The spin of three strongly repelling electrons on an eight-dot piece of the triangular lattice

The dots, with one orbital each, lie on a triangular grid:

 1   2   3   4
   5   6   7
     8

The 13 nearest-neighbour bonds are 1–2–3–4, 5–6–7, 1–5, 2–5, 2–6, 3–6, 3–7, 4–7, 5–8 and 6–8. The Hamiltonian is H = −t Σ hᵢⱼ + U Σ nᵢ↑nᵢ↓, where hᵢⱼ = Σσ (c†ᵢσ cⱼσ + h.c.) hops along a bond. Here t = −1, so energies are in units of |t|.

This finite Hubbard model holds three electrons, and E(S) is its lowest energy with total spin S. Which spin does the ground state have at large U, and from which U on can that be proved?

Each U that suffices for the proof is rounded up, as are bounds marked ≤, and any U up to which a trial state wins is rounded down. Ratios and percentages come from the printed numbers.

The one-electron levels are −1.943802, −1.774381, −1.367365, −0.785523, −0.189460, 0.650545, 1.840878 and 3.569109. The fully polarized state fills the lowest three, for an energy of −5.0855 at any U. Let T be the hopping, P project on states with no doubly occupied dot, and Q = 1 − P. At U = ∞ only PTP is left.

S | multiplets in P | in Q | lowest of T | lowest of PTP
1/2 | 112 | 56 | −5.6620 | −4.7962
3/2 | 56 | 0 | −5.0855 | −5.0855

The quartet wins at U = ∞, and since that state feels no repulsion, its energy E* ≈ −5.0855 is an upper bound at every U. For another spin, let γ be the height of PTP above E*, and κ the depth of T below E*, so that Q(H − E*)Q ≥ U − κ. With B = QTP, the Schur complement shows that this spin lies above E* once U > κ + ‖B(PTP − E*)⁻¹B†‖, and more crudely once U > κ + ‖B‖²/γ. For S = 1/2 the crude value is about 0.5765 + 16.52/0.2893. Keeping all of QHQ gives the exact U at which the spin passes E*. Each value is rounded up and verified (0.04 s in all), and covers every larger U.

S | κ | γ | ‖B‖² | U that suffices: crude | with the resolvent | with all of QHQ
1/2 | 0.5765 | 0.2893 | 16.52 | 57.7 | 6.98 | 3.16

So the ground state is a quartet for every U ≥ 3.16. The crude test asks for 18 times that, and the resolvent for 2.2 times. Trial states show where full polarization fails. Moving the top electron to the lowest orbital with its spin reversed gains 0.5764, and costs U times the double occupancy Σ⟨nᵢ↑⟩⟨nᵢ↓⟩ = 0.074×0.073 + 0.415×0.144 + 0.361×0.002 + 0.151×0.063 + 0.240×0.022 + 0.460×0.430 + 0.203×0.198 + 0.096×0.069 ≈ 0.325. A Gutzwiller factor g on the doubly occupied amplitudes trades one for the other.

g | ⟨T⟩ − E* ≤ | double occupancy ≤ | beats E* for U <
1 | −0.5764 | 0.32525 | 1.77
0.7 | −0.4541 | 0.19107 | 2.37
0.5 | −0.2016 | 0.10755 | 1.87
0.3 | 0.2124 | 0.04158 | never

The best state with one reversed spin beats E* up to U = 3.15. The threshold for full polarization therefore lies between 3.15 and 3.16. The table's best Gutzwiller state gets to 75% of the latter. Uncertified values of E(S) − E*, for the spins that depend on U, are:

U | S = 1/2
0.5 | −0.428
1 | −0.307
2 | −0.130
5 | 0.108
10 | 0.197

Other electron numbers N < 8 go the same way.

N | E* | other S | κ | γ | ‖B‖² | U with the resolvent | with all of QHQ
2 | −3.7182 (S = 1) | 0 | 0.1694 | 0.3620 | 15.21 | 4.7 | 0.81
4 | −5.8711 (S = 2) | 0 | 1.5653 | 0.2235 | 23.99 | 17 | 12.6
4 | the same | 1 | 1.1583 | 0.0545 | 17.27 | 40.7 | 36.7
5 | −6.0605 (S = 5/2) | 1/2 | 2.7432 | 0.1199 | 24.83 | 38.9 | 33.8
5 | the same | 3/2 | 1.7544 | 0.0601 | 17.28 | 44.2 | 39.9
6 | −5.4100 (S = 3) | 0 | 4.7611 | 0.2649 | 27.59 | 37.3 | 30.9
6 | the same | 1 | 4.1793 | 0.1361 | 24.93 | 49 | 43.1
6 | the same | 2 | 2.5943 | 0.0651 | 16.97 | 54.6 | 50.3
7 | −3.5691 (S = 7/2) | 1/2 | 7.3875 | 0.1656 | 27.02 | 57 | 48.7
7 | the same | 3/2 | 6.2096 | 0.0934 | 23.60 | 64.4 | 57.3
7 | the same | 5/2 | 3.7847 | 0.0398 | 15.89 | 70.1 | 65.7